Young-diagram inequalities for the SU(4) chain of edge-sharing pentagons

For each n ∈ ℤ, the sites aₙ, bₙ and cₙ have four states (colours), P swaps two sites, and

H = Σₙ [4 P(aₙ, bₙ₊₁) + 3 [P(bₙ, cₙ) + P(cₙ, aₙ₊₁)] + 8 P(aₙ, bₙ)].

Bound the ground-state energy per cell, e, in exact rationals.

Bounds and percentage ranges are rounded outwards (lower ends down, upper ends up), but values after ≈ are rounded to the nearest. The gap and percentages come from the printed bounds.

Averaged over n, let x = ⟨P(aₙ, bₙ₊₁)⟩, y = ⟨P(bₙ, cₙ) + P(cₙ, aₙ₊₁)⟩/2 and z = ⟨P(aₙ, bₙ)⟩, so that e = 4x + 6y + 8z. A block here is two groups of sites, with one coupling inside each and one between them. The sum P(A) of all swaps in a group equals Σ(column − row) over the boxes of its Young diagram, which has at most four rows and is written by row lengths. The swaps across are P(A; B) = P(A ∪ B) − P(A) − P(B), and α⊗β → γ gives the diagrams of A, B and A ∪ B. A block's lowest level, averaged over its images under the lattice's symmetries, is a linear inequality on the means, and a linear program combines these.

Single bonds give x ≥ −1, y ≥ −1 and z ≥ −1, so e ≥ −4 − 6 − 8 = −18. Such blocks of three, four, five or six gain nothing in x, y and z alone.

Bring in the uncoupled p = ⟨P(aₙ, cₙ) + P(cₙ, bₙ₊₁)⟩/2, which must cancel in the end:
- P(a₁, c₁, a₂, c₂; b₂) is least for [211]⊗[1] → [2111], at −5 + 2 = −3, so x + y + z + p ≥ −3.
- 2P(a₁, c₁; b₁) − P(a₁, c₁) is least for [11]⊗[1] → [111], at 2(−3 + 1) − (−1) = −3, tied with [2]⊗[1] → [21], so 2y + 2z − p ≥ −3.
Then e = 2x + 2(x + y + z + p) + 2(2y + 2z − p) + 2z ≥ −2 − 6 − 6 − 2 = −16. An optimal point is x = −1, y = −2/3, z = −1, p = −1/3.

Bring in the uncoupled q = ⟨P(bₙ, aₙ₊₁)⟩ and r = ⟨P(aₙ, aₙ₊₁) + P(bₙ, bₙ₊₁)⟩/2, which must cancel in the end:
- P(a₁, b₁, c₁, a₂, b₂) is least in [2111], at −1 − 2 − 3 + 1 = −5, so x + 2y + 2z + 2p + q + 2r ≥ −5.
- 2P(b₁, c₁, b₂; a₁, a₂) − P(a₁, a₂) is least for [111]⊗[2] → [2111], at 2(−5 + 3 − 1) − 1 = −7, tied with [21]⊗[11] → [2111] and [21]⊗[2] → [221], so 2x + 2y + 4z + 2p + 2q − r ≥ −7.
- 2P(b₁, b₂; a₁) − P(b₁, b₂) is least for [11]⊗[1] → [111], at 2(−3 + 1) − (−1) = −3, tied with [2]⊗[1] → [21], so 2x + 2z − r ≥ −3.
- 2P(a₁, c₁, b₂; b₁, a₂) − P(b₁, a₂) is least for [111]⊗[2] → [2111], at 2(−5 + 3 − 1) − 1 = −7, tied with [21]⊗[11] → [2111] and [21]⊗[2] → [221], so 4y + 4z − q + 4r ≥ −7.
- 2P(b₁, a₂; c₁) − P(b₁, a₂) is least for [11]⊗[1] → [111], at 2(−3 + 1) − (−1) = −3, tied with [2]⊗[1] → [21], so 4y − q ≥ −3.
Then e = (8/25)(x + 2y + 2z + 2p + q + 2r) + (1/5)(2x + 2y + 4z + 2p + 2q − r) + (41/25)(2x + 2z − r) + (26/25)(2y + 2z − p) + (3/10)(4y + 4z − q + 4r) + (21/50)(4y − q) ≥ −8/5 − 7/5 − 123/25 − 78/25 − 21/10 − 63/50 = −72/5 = −14.4. An optimal point is x = −4/5, y = −4/5, z = −4/5, p = −1/5, q = −1/5, r = −1/5.

All two-group blocks of up to six among nine consecutive sites (ordered a₁, b₁, c₁, a₂, …), with 16 unknowns, give e ≥ −71/5 = −14.2 from 7 inequalities, a separate certificate that is not printed. The uncoupled p, q and r were picked with hindsight, by trying subsets of the means in this program's certificate.

From above, take products of antisymmetrized blocks. A swap is −1 inside one, and between blocks its mean is the chance of equal colours. Periods of 1, 2, 3 and 4 cells were searched.
- Single sites, repeated every cell: give colour 1 to a₁, colour 2 to b₁ and colour 3 to c₁. Then x = 0, y = 0 and z = 0, so e ≤ 0.
- Pairs, repeated every two cells: antisymmetrize a₁b₁ in colours {1, 2} and a₂b₂ in colours {1, 3}; give colour 4 to c₁, c₂. Then x = 1/4, y = 0 and z = −1, so e ≤ −7.
- Up to four sites, repeated every three cells: antisymmetrize a₁b₁a₂b₂ in a singlet and c₂a₃b₃c₃ in a singlet; give colour 1 to c₁. Then x = (−1 + 2×1/4)/3 = −1/6, y = (4×1/4 − 2×1)/6 = −1/6 and z = −1, so e ≤ −29/3 ≈ −9.6667.

Numerically, weighted clusters of 8 sites certify e ≥ −12.571 (1 s for the best cluster tried), and a matrix-product state of bond dimension 32 certifies e ≤ −11.561 (13 s). The gap between the rational bounds −71/5 (from all two-group blocks) and −29/3 is 4.53, about 28% of the best upper bound's depth below the infinite-temperature energy of 4.5. By the numerical bounds, the rational lower bound's own error is 35 to 59% of that gap.

The matrix-product state has x = −0.1897, y = −0.5655, z = −0.9262, p = −0.5042, q = 0.3068 and r = 0.1295 (uncertified). Its excess over −72/5, which includes its own error, is the sum of each inequality's slack times its multiplier:

inequality | slack | multiplier | product
x + 2y + 2z + 2p + q + 2r ≥ −5 | 1.3843 | 8/25 | 0.4430
2x + 2y + 4z + 2p + 2q − r ≥ −7 | 1.2605 | 1/5 | 0.2521
2x + 2z − r ≥ −3 | 0.6387 | 41/25 | 1.0475
2y + 2z − p ≥ −3 | 0.5208 | 26/25 | 0.5416
4y + 4z − q + 4r ≥ −7 | 1.2444 | 3/10 | 0.3733
4y − q ≥ −3 | 0.4312 | 21/50 | 0.1811

These products, from the rounded means, add up to 2.8386.